20 free fermions in a hexomino

· A B ·
C D E F

A to F are unit squares. Spinless fermions fill the lowest 20 levels λₙ of the continuum −∇² in their union, which has hard walls. Bound each level and the total energy. Which level is sin πx sin πy?

Bounds are rounded outwards (lower ones down, upper ones up). Gaps and percentages come from the printed bounds.

With area 6, the Li–Yau bound on the sum is 2π×20²/6 ≥ 418.8. Cutting the region into rectangles, and freeing each side that isn't entirely wall, lowers every level. A rectangle's levels are π² times the sum of (half-waves/length)² along x and y:

piece | size | hard on | levels/π²
ABDE | 2×2 | bottom, top | 0 + (1/2)² = 1/4; (1/2)² + (1/2)² = 1/2; 0 + 1 = 1; (1/2)² + 1 = 5/4; 1 + (1/2)² = 5/4; 1 + 1 = 2; 0 + (3/2)² = 9/4; (1/2)² + (3/2)² = 5/2; (3/2)² + (1/2)² = 5/2; 1 + (3/2)² = 13/4; (3/2)² + 1 = 13/4; 0 + 2² = 4; (1/2)² + 2² = 17/4; 2² + (1/2)² = 17/4; too high: (3/2)² + (3/2)² = 9/2
C | 1×1 | left, bottom, top | (1/2)² + 1 = 5/4; (3/2)² + 1 = 13/4; (1/2)² + 2² = 17/4; too high: (3/2)² + 2² = 25/4
F | 1×1 | right, bottom, top | (1/2)² + 1 = 5/4; (3/2)² + 1 = 13/4; (1/2)² + 2² = 17/4; too high: (3/2)² + 2² = 25/4

Hard partitions raise every level:

piece | size | levels/π²
ABDE | 2×2 | (1/2)² + (1/2)² = 1/2; (1/2)² + 1 = 5/4; 1 + (1/2)² = 5/4; 1 + 1 = 2; (1/2)² + (3/2)² = 5/2; (3/2)² + (1/2)² = 5/2; 1 + (3/2)² = 13/4; (3/2)² + 1 = 13/4; (1/2)² + 2² = 17/4; 2² + (1/2)² = 17/4; (3/2)² + (3/2)² = 9/2; 1 + 2² = 5; 2² + 1 = 5; (3/2)² + 2² = 25/4; 2² + (3/2)² = 25/4; too high: (1/2)² + (5/2)² = 13/2
C, F | 1×1 | 1 + 1 = 2; 1 + 2² = 5; 2² + 1 = 5; too high: 2² + 2² = 8

Crouzeix–Raviart levels μₙ on triangles of diameter at most h give 1/λₙ ≤ 1/μₙ + (0.1893h)² (Liu). This proves λ₂₃ ≥ 63.1, which lets the Lehmann–Goerisch method turn 22 piecewise polynomial Ritz functions into lower bounds. Level by level, there are four lower bounds and two upper ones:

n | ≥ cut | ≥ enclosing 4×2 box | ≥ Liu | ≥ Lehmann | ≤ Ritz | ≤ partitioned
1 | 2.46 | 3.08 | 4.48 | 4.50282 | 4.50284 | 4.94
2 | 4.93 | 4.93 | 9.58 | 9.63971 | 9.63974 | 12.34
3 | 9.86 | 8.01 | 11.13 | 11.16577 | 11.16578 | 12.34
4 | 12.33 | 10.48 | 14.55 | 14.61628 | 14.61630 | 19.74
5 | 12.33 | 12.33 | 15.14 | 15.19725 | 15.19726 | 19.74
6 | 12.33 | 12.33 | 19.64 | 19.73920 | 19.73921 | 19.74
7 | 12.33 | 15.42 | 22.24 | 22.38376 | 22.38380 | 24.68
8 | 19.73 | 17.88 | 24.23 | 24.36014 | 24.36016 | 24.68
9 | 22.20 | 19.73 | 28.57 | 28.76013 | 28.76014 | 32.08
10 | 24.67 | 22.82 | 29.32 | 29.52147 | 29.52149 | 32.08
11 | 24.67 | 24.67 | 31.60 | 31.91258 | 31.91267 | 41.95
12 | 32.07 | 24.67 | 37.47 | 37.80539 | 37.80544 | 41.95
13 | 32.07 | 25.29 | 39.79 | 40.16429 | 40.16450 | 44.42
14 | 32.07 | 27.75 | 41.06 | 41.47436 | 41.47458 | 49.35
15 | 32.07 | 32.07 | 42.21 | 42.61825 | 42.61848 | 49.35
16 | 39.47 | 32.07 | 44.55 | 44.94828 | 44.94858 | 49.35
17 | 41.94 | 32.69 | 46.45 | 46.94085 | 46.94111 | 49.35
18 | 41.94 | 37.62 | 48.81 | 49.34769 | 49.34812 | 49.35
19 | 41.94 | 40.09 | 48.81 | 49.34769 | 49.34812 | 49.35
20 | 41.94 | 40.09 | 55.32 | 56.06281 | 56.06407 | 61.69

Below, bracketing sums the cut and partitioned columns, and the finer Liu row and the last row sum theirs. The other rows are separate runs. Rows with a polynomial degree use Lehmann–Goerisch and Ritz, on meshes that are plain or graded towards the re-entrant corners. Liu's totals are compared with the last upper bound.

method | size | total ≥ | total ≤ | gap/upper | time
bracketing | 3 and 3 pieces | 493 | 689 | 28% | –
Liu, h = 0.25 | 552 edges | 545.5 | – | 12% | 60 ms
Liu, h = 0.063 | 9120 edges | 614.9 | – | 0.90% | 1.3 s
degree 2 | 169 functions | 535 | 636 | 16% | 30 ms
degree 3 | 397 functions | 615.5 | 622.1 | 1.1% | 30 ms
degree 3, graded | 601 functions | 617.2 | 621.6 | 0.71% | 60 ms
degree 5, graded | 2301 functions | 620.5087 | 620.5124 | 0.00060% | 0.2 s

The function sin πx sin πy vanishes on every grid line, so 2π² = 19.739… is an exact level. Only the enclosure of λ₆ contains it, so it is that level, and simple. It has 6 nodal domains, which is all that Courant's theorem allows.